Bounds on Li₂H₂⁶⁺ (line, R = 1.25 bohr) carried over from other molecules

Two electrons move in the continuum around fixed nuclei: H(1), Li(1), Li(2) and H(2) lie on a line in that order, with spacing R, where R = 1.25. In atomic units Ĥ = h₁ + h₂ + 1/r₁₂, with h = −∇²/2 − 1/r_H(1) − 3/r_Li(1) − 3/r_Li(2) − 1/r_H(2). Energies omit the nuclear repulsion, 2·3/1.25 + 9/1.25 + 2·3/2.5 + 1/3.75 ≈ 14.667. The point group is D∞h, of whose rotations about the z axis only multiples of 45° are used to sort the states. How well do certified results for other charges and sizes bound the energy E of its lowest singlet and triplet, with no new integral?

Bounds are rounded outwards (lower ones down, upper ones up), with L/κ and its weighted sum rounded down. Percentages come from the printed numbers.

Let another molecule have the certified lower bound L, and fit on some of these centres when enlarged κ times. Scaling gives κT − ΣZ/r + 1/r₁₂ ≥ L/κ with its charges Z, where T is the kinetic energy. Averaging over equivalent placings shares those charges out. From a library of solved molecules of comparable charge and size, a linear program picks some, with weights w that use no more repulsion than Ĥ has (Σw ≤ 1), and leave a share t = 1 − Σwκ ≥ 0 of T. If charges totalling z are still missing, they and tT are bounded like a hydrogenic atom, which costs z²/t for singlets and 5z²/(8t) for triplets. Then E is at least Σ wL/κ less that cost. Each row names a molecule, its charges and the centres that it is put on, and κ is the first two centres' distance here over that in the molecule (rounded up if irrational).

singlets of diatomics | L | κ | Z at H(1) | Z at Li(1) | L/κ | w
Li₂⁴⁺ (3, 3) on Li(1), Li(2) | −11.539 | 1.25/2 = 0.625 | 0 | 3 | −18.463 | 4/31
Li₂⁴⁺ (3, 3) on H(1), Li(2) | −10.670 | 2.5/3 = 5/6 | 1.5 | 1.5 | −12.804 | 6/31
Be₂⁶⁺ (4, 4) on H(1), Li(2) | −18.805 | 2.5/2.5 = 1 | 2 | 2 | −18.805 | 11/31
B₂⁸⁺ (5, 5) on Li(1), Li(2) | −34.558 | 1.25/1 = 1.25 | 0 | 5 | −27.647 | 10/31
weighted sum |  | 1 | 1 | 3 | −20.4517 | 1

No charge is missing, so E ≥ −20.4517.

singlets of up to three centres | L | κ | Z at H(1) | Z at Li(1) | L/κ | w
He₃⁴⁺ (2, 2, 2) on H(1), Li(1), Li(2) | −7.305 | 1.25/2 = 0.625 | 1 | 2 | −11.688 | 8/29
Li₂He⁶⁺ (3, 3, 2) on Li(1), Li(2), H(2) | −14.610 | 1.25/1.5 = 5/6 | 1 | 3 | −17.532 | 9/29
Be₂Li⁹⁺ (4, 4, 3) on Li(1), Li(2), H(2) | −32.273 | 1.25/0.8 = 1.5625 | 1.5 | 4 | −20.655 | 8/29
Li₂⁴⁺ (3, 3) on Li(1), Li(2) | −13.512 | 1.25/1.25 = 1 | 0 | 3 | −13.512 | 4/29
weighted sum |  | 1 | 1 | 3 | −16.2269 | 1

No charge is missing, so E ≥ −16.2269.

singlets of up to four centres | L | κ | Z at H(1) | Z at Li(1) | L/κ | w
He₄⁶⁺ (2, 2, 2, 2) on H(1), Li(1), Li(2), H(2) | −8.660 | 1.25/2 = 0.625 | 2 | 2 | −13.856 | 1/3
Li₂He₂⁸⁺ (2, 3, 3, 2) on H(1), Li(1), Li(2), H(2) | −20.745 | 1.25/1 = 1.25 | 2 | 3 | −16.596 | 1/6
Li₂⁴⁺ (3, 3) on Li(1), Li(2) | −13.512 | 1.25/1.25 = 1 | 0 | 3 | −13.512 | 1/6
Be₂⁶⁺ (4, 4) on Li(1), Li(2) | −23.854 | 1.25/1 = 1.25 | 0 | 4 | −19.084 | 1/3
weighted sum |  | 1 | 1 | 3 | −15.9980 | 1

No charge is missing, so E ≥ −15.9980. From above, the library's best singlet trial function for this shape, that of Li₂He₂⁸⁺ (2, 3, 3, 2) on H(1), Li(1), Li(2), H(2), with κ = 1.25, has T ≤ 8.246, 1/r₁₂ ≤ 1.294 and Σ1/r ≥ 1.496 at H(1)/H(2) and 4.049 at Li(1)/Li(2), so E ≤ 8.246/1.25² + (1.294 − 2·1.496 − 6·4.049)/1.25 ≤ −15.516.

triplets of diatomics | L | κ | Z at H(1) | Z at Li(1) | L/κ | w
Be₂⁶⁺ (4, 4) on H(1), Li(2) | −18.805 | 2.5/2.5 = 1 | 2 | 2 | −18.805 | 0.5
B₂⁸⁺ (5, 5) on Li(1), Li(2) | −34.001 | 1.25/1 = 1.25 | 0 | 5 | −27.201 | 0.4
weighted sum |  | 1 | 1 | 3 | −20.2829 | 0.9

No charge is missing, so E ≥ −20.2829.

triplets of up to three centres | L | κ | Z at H(1) | Z at Li(1) | L/κ | w
He₃⁴⁺ (2, 2, 2) on H(1), Li(1), Li(2) | −7.153 | 1.25/2 = 0.625 | 1 | 2 | −11.445 | 8/29
Li₂He⁶⁺ (3, 3, 2) on Li(1), Li(2), H(2) | −14.317 | 1.25/1.5 = 5/6 | 1 | 3 | −17.181 | 9/29
Be₂Li⁹⁺ (4, 4, 3) on Li(1), Li(2), H(2) | −30.090 | 1.25/0.8 = 1.5625 | 1.5 | 4 | −19.258 | 8/29
Li₂⁴⁺ (3, 3) on Li(1), Li(2) | −12.860 | 1.25/1.25 = 1 | 0 | 3 | −12.860 | 4/29
weighted sum |  | 1 | 1 | 3 | −15.5757 | 1

No charge is missing, so E ≥ −15.5757.

triplets of up to four centres | L | κ | Z at H(1) | Z at Li(1) | L/κ | w
He₄⁶⁺ (2, 2, 2, 2) on H(1), Li(1), Li(2), H(2) | −8.578 | 1.25/2 = 0.625 | 2 | 2 | −13.725 | 0.5
Li₂⁴⁺ (3, 3) on Li(1), Li(2) | −12.860 | 1.25/1.25 = 1 | 0 | 3 | −12.860 | 0.25
Be₂⁶⁺ (4, 4) on Li(1), Li(2) | −22.842 | 1.25/1 = 1.25 | 0 | 4 | −18.274 | 0.15
NC¹¹⁺ (7, 6) on Li(1), Li(2) | −64.974 | 1.25/0.5 = 2.5 | 0 | 6.5 | −25.990 | 0.1
weighted sum |  | 1 | 1 | 3 | −15.4176 | 1

No charge is missing, so E ≥ −15.4176. From above, the library's best triplet trial function for this shape, that of He₂H₂⁴⁺ (1, 2, 2, 1) on H(1), Li(1), Li(2), H(2), with κ = 5/6, has T ≤ 4.439, 1/r₁₂ ≤ 0.585 and Σ1/r ≥ 1.047 at H(1)/H(2) and 2.697 at Li(1)/Li(2), so E ≤ 4.439/(5/6)² + (0.585 − 2·1.047 − 6·2.697)/(5/6) ≤ −14.837.

Solving this system directly shows the losses. In brackets is each bound's distance from the direct upper bound, relative to the ionization energy (the ion's ground energy, from a separate trial function, less this level's upper bound: −8.534 + 15.840 = 7.306 for ¹Σg⁺, −8.534 + 15.258 = 6.724 for ³Σu⁺):

spin | direct enclosure | direct, without electron repulsion | carried lower bounds | carried upper bound
singlet | [−15.84044343, −15.84043480] | −17.072 (17%) | −20.4517 (63%), −16.2269 (5.3%), −15.9980 (2.2%) | −15.516 (4.4%)
triplet | [−15.25861522, −15.25861105] | −16.056 (12%) | −20.2829 (75%), −15.5757 (4.7%), −15.4176 (2.4%) | −14.837 (6.3%)

The carried bounds alone put the triplet at least 0.0984 above the singlet.